A two-dimensional donor in a disc with a magnetic field and a flux line: hypervirial bounds

In effective atomic units, H = ½(−i∇ + A)² − 1/r acts in the 2D continuum region r < 1, with ψ = 0 at r = 1. The vector potential A_φ = 2r + 0.25/r describes a uniform field B = 4 and a line of 0.25 flux quanta at the centre. States go as e^(imφ). The wave function is regular at r = 0. Use moments of the density to locate E, the lowest level with m = −1, and its force on the wall at r = R = 1, meaning −∂E/∂R at fixed potential. Levels are counted within that sector.

Bounds, including intermediate ones, are rounded outwards (lower ones down, upper ones up), and the e at which the search starts is rounded down. Gaps come from the printed numbers.

Here ½(m/r + A_φ)² = (9/32)/r² − 1.5 + 2r², so the kinetic energy has angular momentum 3/4. With r = x and e = 2E, u = √r × (radial function) obeys −u″ + Qu = eu, where Q = (5/16)/x² − 2/x − 3 + 4x². Let ∫u² dx = 1 and w = u′(1)². For g(0) = 0, the commutator with g∂ + ∂g gives ⟨Dg⟩ = g(1)w, where Dg = ½g‴ + 2(e − Q)g′ − Q′g. So
  g = x: w = 2e + 2⟨1/x⟩ + 6 − 16⟨x²⟩
  g = x²: w = 4e⟨x⟩ − (5/8)⟨1/x⟩ + 6 + 12⟨x⟩ − 24⟨x³⟩
  g = x³: w = 6e⟨x²⟩ + 7/4 + 10⟨x⟩ + 18⟨x²⟩ − 32⟨x⁴⟩
  g = x⁴: w = 8e⟨x³⟩ + (81/8)⟨x⟩ + 14⟨x²⟩ + 24⟨x³⟩ − 40⟨x⁵⟩
  g = x⁵: w = 10e⟨x⁴⟩ + (55/2)⟨x²⟩ + 18⟨x³⟩ + 30⟨x⁴⟩ − 48⟨x⁶⟩
  g = x⁶: w = 12e⟨x⁵⟩ + (455/8)⟨x³⟩ + 22⟨x⁴⟩ + 36⟨x⁵⟩ − 56⟨x⁷⟩
  g = x⁷: w = 14e⟨x⁶⟩ + (405/4)⟨x⁴⟩ + 26⟨x⁵⟩ + 42⟨x⁶⟩ − 64⟨x⁸⟩
If Dg > 0 inside and g(1) ≤ 0, the two sides have opposite signs, so no level has that e. Dg is linear in e, so checking two energies excludes all between. The windows below are placed knowing the levels, from local-energy bounds.

The terms −1.5 + 2r² are at least −1.5. Removing the wall at r = 1 lowers every level, to the Coulomb level n = 3/4 + 1/2 = 5/4, so E ≥ −1²/(2·1.25²) − 1.5 = −1.820. The search therefore starts at e = −4.

g = 2x − 5x² + 3x³ has g(1) = 0 and
  x·Dg = e(4x − 20x² + 18x³) + 57/8 − (51/4)x − 30x² + 22x³ + 120x⁴ − 96x⁵.
At e = −4 that is 57/8 − (115/4)x + 50x² − 50x³ + 120x⁴ − 96x⁵, which stays above 2.3 on 0 < x < 1, coming closest near x = 0.34.
At e = 0 that is 57/8 − (51/4)x − 30x² + 22x³ + 120x⁴ − 96x⁵, which stays above 0.44 on 0 < x < 1, coming closest near x = 0.47.
This excludes −4 ≤ e ≤ 0.

g = x − 4x² + 4x³ − x⁴ has g(1) = 0 and
  x·Dg = e(2x − 16x² + 24x³ − 8x⁴) + 9/2 − 11x − (145/8)x² + 42x³ + 72x⁴ − 128x⁵ + 40x⁶.
At e = 0 that is 9/2 − 11x − (145/8)x² + 42x³ + 72x⁴ − 128x⁵ + 40x⁶, which stays above 0.57 on 0 < x < 1, coming closest near x = 0.41.
At e = 1 that is 9/2 − 9x − (273/8)x² + 66x³ + 64x⁴ − 128x⁵ + 40x⁶, which stays above 0.12 on 0 < x < 1, coming closest near x = 0.43.
This excludes 0 ≤ e ≤ 1.

g = x + x² − 26x³ + 55x⁴ − 43x⁵ + 12x⁶ has g(1) = 0 and
  x·Dg = e(2x + 4x² − 156x³ + 440x⁴ − 430x⁵ + 144x⁶) + 11/8 − (67/2)x + (2471/8)x² − (1793/2)x³ + (2409/2)x⁴ − 194x⁵ − 1768x⁶ + 2064x⁷ − 672x⁸.
At e = 1 that is 11/8 − (63/2)x + (2503/8)x² − (2105/2)x³ + (3289/2)x⁴ − 624x⁵ − 1624x⁶ + 2064x⁷ − 672x⁸, which stays above 0.37 on 0 < x < 1, coming closest near x = 0.07.
At e = 4 that is 11/8 − (51/2)x + (2599/8)x² − (3041/2)x³ + (5929/2)x⁴ − 1914x⁵ − 1192x⁶ + 2064x⁷ − 672x⁸, which stays above 0.056 on 0 < x < 1, coming closest near x = 0.46.
This excludes 1 ≤ e ≤ 4.

g = x − 11x² − 20x³ + 222x⁴ − 443x⁵ + 348x⁶ − 97x⁷ has g(1) = 0 and
  x·Dg = e(2x − 44x² − 120x³ + 1776x⁴ − 4430x⁵ + 4176x⁶ − 1358x⁷) + 71/8 − 95x + (7663/4)x² − (18901/2)x³ + (34821/2)x⁴ − (59261/4)x⁵ + 1126x⁶ + 17190x⁷ − 19488x⁸ + 6208x⁹.
At e = 14 that is 71/8 − 67x + (5199/4)x² − (22261/2)x³ + (84549/2)x⁴ − (307341/4)x⁵ + 59590x⁶ − 1822x⁷ − 19488x⁸ + 6208x⁹, which stays above 0.83 on 0 < x < 1, coming closest near x = 0.62.
At e = 20 that is 71/8 − 55x + (4143/4)x² − (23701/2)x³ + (105861/2)x⁴ − (413661/4)x⁵ + 84646x⁶ − 9970x⁷ − 19488x⁸ + 6208x⁹, which stays above 0.24 on 0 < x < 1, coming closest near x = 0.25.
This excludes 14 ≤ e ≤ 20.

Local-energy bounds show that the lowest level is the only one between e = 4 and 14, with the next Δ ≈ 31.1 higher. For each degree of g, linear programs extend chains of excluded windows inwards from those two values until the steps become small, each aimed part of the way to the known level and checked exactly. On what is left, any g with g(1) = 1 puts w between the extremes of Dg.
degree | new windows | e ≥ | e ≤ | gap/Δ | w ≥ | w ≤ | seconds
4 | 0 | 4 | 14 | 0.32 | 14 | 36 | 0.06
6 | 6 | 5.0 | 14.0 | 0.29 | 16 | 35 | 0.2
8 | 14 | 5.68 | 5.90 | 0.0071 | 17.70 | 18.18 | 0.4
10 | 14 | 5.7580 | 5.7631 | 1.6e-4 | 17.8567 | 17.8657 | 0.5
12 | 14 | 5.75959 | 5.75993 | 1.1e-5 | 17.85961 | 17.86009 | 0.6
The best of these give 2.87979 ≤ E ≤ 2.87997, and the force w/(2R³) = w/2 lies between 8.92980 and 8.93005.

The eigenfunction has e ≈ 5.76, ⟨1/x⟩ ≈ 2.403, ⟨x⟩ ≈ 0.4980 and ⟨x²⟩ ≈ 0.2792 (uncertified), so the first relation reads w ≈ 11.52 + 4.81 + 6.00 − 4.47 ≈ 17.9.